A quantum dot of 16 unit cubes in three layers

Layer 1:
A · ·
B · ·
C · ·

Layer 2:
D E F
G H I
J K L

Layer 3:
· · ·
M N ·
O P ·

Layers are stacked along z, with x to the right and y up the page. Bound the lowest eigenvalue λ of the continuum −∇² in the union of A to P, with ψ = 0 on its surface. How much does λ rise when one cube is removed?

Bounds, including those on each rise, are rounded outwards (lower ones down, upper ones up). Gaps and rises come from the printed bounds.

Enlarging the dot lowers λ, so the enclosing 3×3×3 box gives λ ≥ π²(1/9 + 1/9 + 1/9) ≥ 3.289. The ball of the same volume 16, with a radius just under 1.5632, lies lower too (Faber–Krahn), so λ ≥ π²/1.5632² ≥ 4.038. Along a wall-to-wall chord of length ℓ, the kinetic energy is at least π²/ℓ² per unit probability. Summed over the axis-parallel chords through a point, 1/ℓ² is 1/9 + 1/9 + 1/9 = 1/3 in G and J; 1/9 + 1/9 + 1/4 = 17/36 in D, H and K; 1/9 + 1/4 + 1/4 = 11/18 in M and O; 1/4 + 1/4 + 1/4 = 3/4 in N and P; 1/9 + 1/9 + 1 = 11/9 in B, C, E, F, I and L; 1/9 + 1/4 + 1 = 49/36 in A. So λ ≥ π²/3 ≥ 3.289.

A plane section, which costs at least its own lowest level (certified separately), can replace two of the chords. Each cube then pays for its section and for the chord normal to it.

normal | sections and their lower bounds | a cheapest cube | λ ≥
x | ABCDGJMO 2.72; EHKNP 4.69; FIL 10.96 | D: 2.72 + π²/9 | 3.81
y | BGHIMN, CJKLOP 4.47; ADEF 9.35 | B: 4.47 + π²/9 | 5.56
z | DEFGHIJKL 2.19; MNOP 4.93; ABC 10.96 | G: 2.19 + π²/9 | 3.28

The inscribed 2×2×2 box GHJKMNOP gives λ ≤ 3π²/4 ≤ 7.403. A better trial state mixes the normalized ground states of three boxes, each extended by zero: u₁ on GHJKMNOP (2×2×2, level 7.403), u₂ on DEFGHIJKL (3×3×1, level 12.07) and u₃ on ABCDGJ (1×3×2, level 13.44). Where they overlap, (∫uᵢuⱼ, ∫∇uᵢ·∇uⱼ) is (0.394, 1.84) for u₁u₂; (0.154, 0.170) for u₁u₃; (0.214, 1.01) for u₂u₃. These are rounded to the safe side, and ψ = 10u₁ + 2u₂ + u₃ has ∫ψ² ≥ 124.696 and ∫|∇ψ|² ≤ 883.06, so λ ≤ 7.082.

Hersch's method gives each shared face its own number p, and adds p∫ψ² over that face to the energy on one side and −p∫ψ² on the other, which changes nothing in total. Each cube then separates into intervals with these Robin coefficients at their ends (∞ at walls), and λ is at least the lowest cube's level. The table gives each interval's two coefficients and its ground state, with rounded constants and coordinates measured within the cube, and adds up the exact levels, each rounded down.

cube | x ends: ground state | y | z | level ≥
A | (∞, ∞): sin(πx) | (−0.8, ∞): sin(0.759(1−y)) | (∞, −2.1): sinh(2.03z) | 9.86 + 0.57 − 4.12 = 6.31
B | (∞, ∞): sin(πx) | (0.4, 0.8): cos(1.03y − 0.37) | (∞, −2.2): sinh(2.14z) | 9.86 + 1.06 − 4.58 = 6.34
C | (∞, ∞): sin(πx) | (∞, −0.4): sin(1.26y) | (∞, −2.3): sinh(2.25z) | 9.86 + 1.59 − 5.06 = 6.39
D | (∞, 0.6): sin(1.88x) | (−1.7, ∞): sinh(1.55(1−y)) | (2.1, ∞): sin(2.31(1−z)) | 3.53 − 2.42 + 5.33 = 6.44
E | (−0.6, 1.6): sin(0.173(1−x) + 0.11) | (−2, ∞): sinh(1.92(1−y)) | (∞, ∞): sin(πz) | 0.02 − 3.67 + 9.86 = 6.21
F | (−1.6, ∞): sinh(1.43(1−x)) | (−1.5, ∞): sinh(1.29(1−y)) | (∞, ∞): sin(πz) | −2.04 − 1.66 + 9.86 = 6.16
G | (∞, 0.2): sin(1.69x) | (0.3, 1.7): cos(1.20y − 0.24) | (2.2, 0.5): sin(1.37z + 0.56) | 2.85 + 1.44 + 1.86 = 6.15
H | (−0.2, 2.2): sin(0.955(1−x) + 0.41) | (0.2, 2): sin(1.20(1−y) + 0.54) | (∞, 0.8): sin(1.96z) | 0.91 + 1.43 + 3.83 = 6.17
I | (−2.2, ∞): sinh(2.14(1−x)) | (0.2, 1.5): cos(1.11y − 0.18) | (∞, ∞): sin(πz) | −4.58 + 1.23 + 9.86 = 6.51
J | (∞, 0.2): sin(1.69x) | (∞, −0.3): sin(1.35y) | (2.3, 0.2): sin(1.24z + 0.49) | 2.85 + 1.82 + 1.53 = 6.20
K | (−0.2, 2.4): sin(0.982(1−x) + 0.39) | (∞, −0.2): sin(1.43y) | (∞, 0.4): sin(1.79z) | 0.96 + 2.05 + 3.20 = 6.21
L | (−2.4, ∞): sinh(2.36(1−x)) | (∞, −0.2): sin(1.43y) | (∞, ∞): sin(πz) | −5.56 + 2.05 + 9.86 = 6.35
M | (∞, −0.2): sin(1.43x) | (0.2, ∞): sin(1.69(1−y)) | (−0.5, ∞): sin(1.17(1−z)) | 2.05 + 2.85 + 1.35 = 6.25
N | (0.2, ∞): sin(1.69(1−x)) | (0.2, ∞): sin(1.69(1−y)) | (−0.8, ∞): sin(0.759(1−z)) | 2.85 + 2.85 + 0.57 = 6.27
O | (∞, −0.1): sin(1.50x) | (∞, −0.2): sin(1.43y) | (−0.2, ∞): sin(1.43(1−z)) | 2.26 + 2.05 + 2.05 = 6.36
P | (0.1, ∞): sin(1.63(1−x)) | (∞, −0.2): sin(1.43y) | (−0.4, ∞): sin(1.26(1−z)) | 2.66 + 2.05 + 1.59 = 6.30

Hence λ ≥ 6.15, set by G, which beats the planes' 5.56. Subdividing tightens this. Each row below uses the optimal p on its grid for the lower bound, and Rayleigh–Ritz with piecewise triquadratic functions for the upper one. Graded parts grow as 1:3:5 from both ends.

parts per side | numbers p | functions | lower | upper | gap/upper | time
1 | 25 | 53 | 6.24 | 6.76 | 7.7% | 10 ms
2 equal | 292 | 691 | 6.38 | 6.67 | 4.3% | 60 ms
4 equal | 2704 | 6791 | 6.50 | 6.64 | 2.1% | 0.8 s
4 graded | 2704 | 6791 | 6.538 | 6.631 | 1.4% | 0.9 s
6 graded | 9540 | 24443 | 6.578 | 6.626 | 0.72% | 8.8 s

Removing a cube can only raise λ. The same method encloses the new level, here for seven of the cubes, favouring the well-occupied ones, beside the (uncertified) probability that each held before. Rises are measured from [6.578, 6.626].

removed | probability | lower | upper | rise
E | 0.9% | 6.794 | 6.866 | 2.5% to 4.4%
G | 17% | 9.48 | 9.78 | 43% to 49%
H | 18% | 9.95 | 10.20 | 50% to 56%
J | 12% | 8.71 | 9.04 | 31% to 38%
K | 12% | 8.90 | 9.21 | 34% to 41%
M | 9.4% | 8.56 | 8.86 | 29% to 35%
O | 8.1% | 8.11 | 8.40 | 22% to 28%